A particle in a convex heptagon

The vertices are A(0, 0), B(6, 0), C(9, 1), D(8, 4), E(7, 5), F(6, 5) and G(1, 4). Bound the lowest eigenvalue λ of the continuum −∇² with hard walls.

Bounds are rounded outwards (lower ones down, upper ones up), and mean energies are rounded up. Gaps and errors come from the printed bounds.

Each side has a linear function d that vanishes on it, and a point's distance from it is d/|∇d|.

side | function | length | value at (9/2, 5/2) | length/distance
AB | d₁ = y | 6 | 5/2 | 12/5
BC | d₂ = 3y + 6 − x | √10 | 9 | 10/9
CD | d₃ = 28 − 3x − y | √10 | 12 | 5/6
DE | d₄ = 12 − x − y | √2 | 5 | 2/5
EF | d₅ = 5 − y | 1 | 5/2 | 2/5
FG | d₆ = x + 19 − 5y | √26 | 11 | 26/11
GA | d₇ = 4x − y | √17 | 31/2 | 34/31

The area is S = 35, the perimeter P = 23.961, and the last column adds up to Q = 8.6049. As 2d₁ + d₂ + d₆ = 25, the inradius is R ≤ 25/(2 + √10 + √26) ≤ 2.437. With j = 2.4048255… the first zero of J₀, the classical inequalities for convex regions give:

name | inequality | bound
Hersch | λ ≥ (π/2R)² | 0.4154
Makai | λ ≥ (πP/4S)² | 0.2891
Faber–Krahn | λ ≥ πj²/S | 0.5190
Pólya–Szegő | λ ≤ j²Q/2S | 0.7110
Pólya | λ ≤ (πP/2S)² | 1.157

Next, |∇ψ|² = (1/18)(∂xψ − 3∂yψ)² + (8/9)(∂xψ)² + (1/18)(∂xψ + 3∂yψ)². The longest chords in these directions are (25/16)×(1, −3) (between B and (71/16, 75/16)), (35/4)×(1, 0) (between C and (1/4, 1)) and (5/3)×(1, 3) (between F and (13/3, 0)). On a chord t×v, the squared derivative along v costs at least π²/t², so λ ≥ π²(128/5625 + 128/11025 + 1/50) ≥ 0.5365.

Barta's bound is the infimum of −∇²φ/φ for a positive φ. With φ = d₁ d₃^0.9 d₅^0.2 d₆^0.7 d₇^0.7 that ratio is

0.9/d₃² + 0.16/d₅² + 5.46/d₆² + 3.57/d₇² + 1.8/(d₁d₃) + 0.4/(d₁d₅) + 7/(d₁d₆) + 1.4/(d₁d₇) − 0.36/(d₃d₅) − 2.52/(d₃d₆) + 13.86/(d₃d₇) − 1.4/(d₅d₆) − 0.28/(d₅d₇) − 8.82/(d₆d₇).

Exact Bernstein coefficients on 25 triangles show it to be at least 0.43. At (5.2, 2.8), where d = (2.8, 9.2, 9.6, 4, 2.2, 10.2, 18), it is 0.4310. This bound is below Faber–Krahn's.

Crouzeix–Raviart elements prove λ₂ ≥ 1.13, so Temple's bound is mean − variance/(1.13 − mean). The trial states are d₁d₂d₃d₄d₅d₆d₇ times a polynomial. The mean energy and variance below belong to the polynomial that is best for Temple, and Rayleigh's upper bound has its own.

degree | terms | mean | variance | Temple | Rayleigh | gap/Rayleigh | time
0 | 1 | 0.8410 | 0.426 | no bound | 0.8410 | – | 9 ms
1 | 3 | 0.7403 | 0.361 | no bound | 0.7209 | – | 10 ms
2 | 6 | 0.7604 | 0.2322 | 0.1321 | 0.6751 | 80% | 10 ms
4 | 15 | 0.7882 | 0.15049 | 0.3479 | 0.6465 | 46% | 20 ms
6 | 28 | 0.8195 | 0.10423 | 0.4838 | 0.6372 | 24% | 30 ms
8 | 45 | 0.8277 | 0.08748 | 0.5383 | 0.6335 | 15% | 60 ms

Lehmann–Goerisch with 856 quintic finite-element functions gives 0.6302331 ≤ λ ≤ 0.6302337. Measured from the latter, Temple's error at degree 8 is about 28 times Rayleigh's. At F, with 168.7°, ψ grows as r^1.07, but these polynomials as r².